Two spinless fermions in a triple well, in one dimension

Two spinless fermions (ħ = m = 1) move in the continuum on the whole line, in the potential v(x) = −5 exp(−(x + 3)²) − 4 exp(−x²) − 4.5 exp(−(x − 3)²). They have the softened dipolar repulsion w(r) = 0.5/(r² + 0.5625)^(3/2). E is the lowest level, and E′ the second level.

Bounds, including those on v and orbital energies, are rounded outwards (lower ones down, upper ones up). Tabulated gaps come from the printed numbers.

Cutting the line at ±7 with Neumann conditions can only lower E, and v ≥ −0.001 outside. With one or two particles out there, their repulsion dropped and the rest bounded as below, the energy is at least −3.616 − 0.001 = −3.617 or −2 × 0.001 = −0.002. So a lower bound for |x| < 7 holds on the whole line, up to −3.617.

Inside the cuts, orbitals 1 to 4 have energies of at least −3.61522, −3.19844, −2.79532, −1.37345. Dropping w gives E ≥ −3.61522 − 3.19844 = −6.81366.

A preliminary trial state gives E ≤ −6.81. Bazley's inequality w ≥ P[P(w + c)⁻¹P]⁻¹P − c holds for any projection P and shift c > 0. If P keeps the orbital products with energy under the cutoff −6.81 + c, all others stay at or above −6.81, and a finite matrix gives the bound. For the orbitals (1,2) alone, ⟨w⟩ ≈ 0.0025 − 7×10⁻⁶ ≈ 0.0025 would become 1/3.3054 − 0.3 ≈ 0.0025 at c = 0.3. The cutoff −6.51 keeps one state and gives −6.812. The final trial state's main configurations in the first eight orbitals have these uncertified weights.
orbitals | energy | in that matrix's lowest state | in the final trial state
(1,2) | −3.61522 − 3.19844 = −6.81366 | 1.0000 | 1.0000
all others | – | under 0.0005 | under 0.0005

Rayleigh–Ritz with walls at ±7 gives upper bounds, and gaps are relative to w's effect, 0.00255.
c | cutoff | Neumann states | lower | upper | gap | time
0.3 | −6.51 | 1 | −6.811115 | −6.811102 | 0.51% | 30 ms
2 | −4.81 | 4 | −6.8111088 | −6.8111058 | 0.12% | 30 ms
3 | −3.81 | 11 | −6.8111086 | −6.8111064 | 0.086% | 30 ms
So −6.8111086 ≤ E ≤ −6.8111064. Even without w, the enclosures of the orbital energies would leave a gap of 1.9×10⁻⁶. Removing one particle leaves one particle in [−3.61522, −3.61521], costing 3.1958864 to 3.1958986.

The same method encloses the other states.
state | bound without w (inside the cuts) | main orbitals and weight | lower | upper | minus E
second level | −6.41054 | (1,3), over 99% | −6.3861653 | −6.3861593 | [0.4249411, 0.4249493]
third level | −5.99376 | (2,3), over 99% | −5.9692069 | −5.9692009 | [0.8418995, 0.8419077]

Other repulsions give:
w | E | E′ − E
0.05/(r² + 0.5625)^(3/2) | [−6.81340, −6.81339] | [0.40533, 0.40535]
0.125/(r² + 0.5625)^(3/2) | [−6.81302, −6.81300] | [0.40863, 0.40866]
0.25/(r² + 0.5625)^(3/2) | [−6.81238, −6.81237] | [0.41412, 0.41414]
0.75/(r² + 0.5625)^(3/2) | [−6.80985, −6.80984] | [0.43558, 0.43560]